Four neutrons in the 0f7/2 shell with a Gaussian force: bounds on the ground state

Four neutrons occupy one j = 7/2 orbit, a finite basis of 8 states, as in the simplest model of ⁴⁴Ca on a ⁴⁰Ca core. In MeV,
H = −2 n₀ − 1.58 n₂ − 1.17 n₄ − 1.13 n₆,
where n_J counts the pairs of angular momentum J = 0, 2, …, 6. The pair energies come, scaled and rounded, from an attraction ∝ exp(−r²/μ²) that is the same in all partial waves, with μ = 1.5 in units of the oscillator length. Bound E, the lowest of the eight levels with any total spin I.

After allowing for any numerical error, bounds are rounded outwards (lower ones down, upper ones up), and the certificate's collected terms down. Gaps and percentages come from the printed numbers.

⟨H⟩ depends only on the mean n_J ≥ 0, so minimizing it under any conditions that every state obeys bounds E from below. There are 4·3/2 = 6 pairs, so E ≥ 6·(−2) = −12. That minimum has n₀ = 6.

The square of the rank-k multipole operator (k = 1, …, 7) can't be negative. Recoupled into pairs, it is G_k = 4 + 2 Σ R_k(J) n_J ≥ 0, with R_k(J) = −8{7/2 7/2 J; 7/2 7/2 k} (a 6j symbol). With v particles unpaired (the seniority), the quasi-spin Casimir gives n₀ = (4 − v)(6 − v)/16. The levels divide into 1 with v = 0, 3 with v = 2 and 4 with v = 4, so n₀ ≤ 3/2.

Of these 8 inequalities the minimum violates five. Each step imposes the violated one that raises the bound most. Only the closest runners-up are named, and bounds come from the unrounded minima.
1. G₇ = 4 − (12870 n₀ + 6006 n₂ + 910 n₄ + 30 n₆)/6435 is −8 there. Imposing G₇ ≥ 0 gives E ≥ −8.7047, at n₂ = 355/83 and n₆ = 143/83. In its place, G₁ (which was −8.0) would give −9.3900, n₀ ≤ 3/2 would give −10.1100 and G₃ (which was −8.0) would give −10.2360.
2. G₁ = 4 − (126 n₀ + 102 n₂ + 46 n₄ − 42 n₆)/63 is −1.78 there. Imposing G₁ ≥ 0 gives E ≥ −8.6281, at n₀ ≈ 0.791, n₂ ≈ 2.58 and n₆ ≈ 2.63.
3. G₃ = 4 − (462 n₀ + 22 n₂ − 202 n₄ + 238 n₆)/231 is −0.54 there. Imposing G₃ ≥ 0 gives E ≥ −8.5377, at n₀ = 9/17, n₂ = 49/17 and n₆ = 44/17.
Now all 8 hold, and G₇ is no longer tight. For a certificate, subtract the conditions with rounded multipliers, collect terms, and give all 6 pairs the lowest coefficient:
H ≥ H − 0.2654 G₁ − 0.1674 G₃
≥ −1.73120 − 1.13440 n₀ − 1.13437 n₂ − 1.12261 n₄ − 1.13447 n₆
≥ −1.73120 − 6·1.13447 ≥ −8.5381. The unrounded certificate, which isn't printed, proves the stronger −8.5377.
Leaving out one group at a time, the linear program falls to −10.1100 without the odd-rank G_k, and can spare seniority or the even-rank G_k.

Trial states in this sector bound E from above. The best vector in 8 determinants (4 ms), with n_J ≈ 1.50, 0.83, 1.50, 2.17, gives E ≤ −8.5199. (The state of seniority 0 does as well, to four decimals.) The best vector's excess of 0.0182 MeV over −8.5381 comes from the certificate's terms (multiplier times value in the unrounded state), led by 0.01186·1.50 for n₄ (98%).

For O of the form a†a†a† (T1) or a†a†a (T2), the three-body terms of O†O + OO† ≥ 0 cancel, which leaves 16 matrix conditions on the n_J, of size ≤ 4. Step 3 violates nine, above all T2 at rank 1/2. That one implies −16 n₀ + 3 n₂ + 38 n₄ − 15 n₆ ≥ 0, where step 3 has −39, and this cut alone gives −8.5213. With all 16, a minimum (uncertified) has n_J ≈ 1.50, 0.83, 1.50, 2.17.
conditions | E ≥ | gap | time
sum rules | −12.0000 | 350% | <1 ms
linear program | −8.5377 | 1.8% | <1 ms
+ T1 | −8.5201 | 0.020% | 8 ms
+ T2 | −8.5201 | 0.020% | 20 ms
Gaps to the upper bound are shares of the 0.9942 MeV of binding below −7.5257, the mean energy of all states. So −8.5201 ≤ E ≤ −8.5199 MeV, with the lower bound from the T1 row, whose own certificate isn't printed.

At fixed I, Σ J(J + 1) n_J is fixed too, and each spin gets its own two lower bounds and upper bound.
I | levels | linear program | + T1, T2 | E ≤
0 | 1 | −8.52 | −8.52 | −8.51
2 | 2 | −8.44 | −8.11 | −8.09
4 | 2 | −8.21 | −8.00 | −7.86
5 | 1 | −7.98 | −7.74 | −7.39
6 | 1 | −7.83 | −7.66 | −7.64
8 | 1 | −7.32 | −7.07 | −7.06
The ground state lies at or below −8.51. Run on all 6 possible spins, the linear program proves that it has I = 0, the least bound among the rest being −8.44 at I = 2. The least of all the spins' bounds, at I = 0, sharpens the result to E ≥ −8.52 MeV.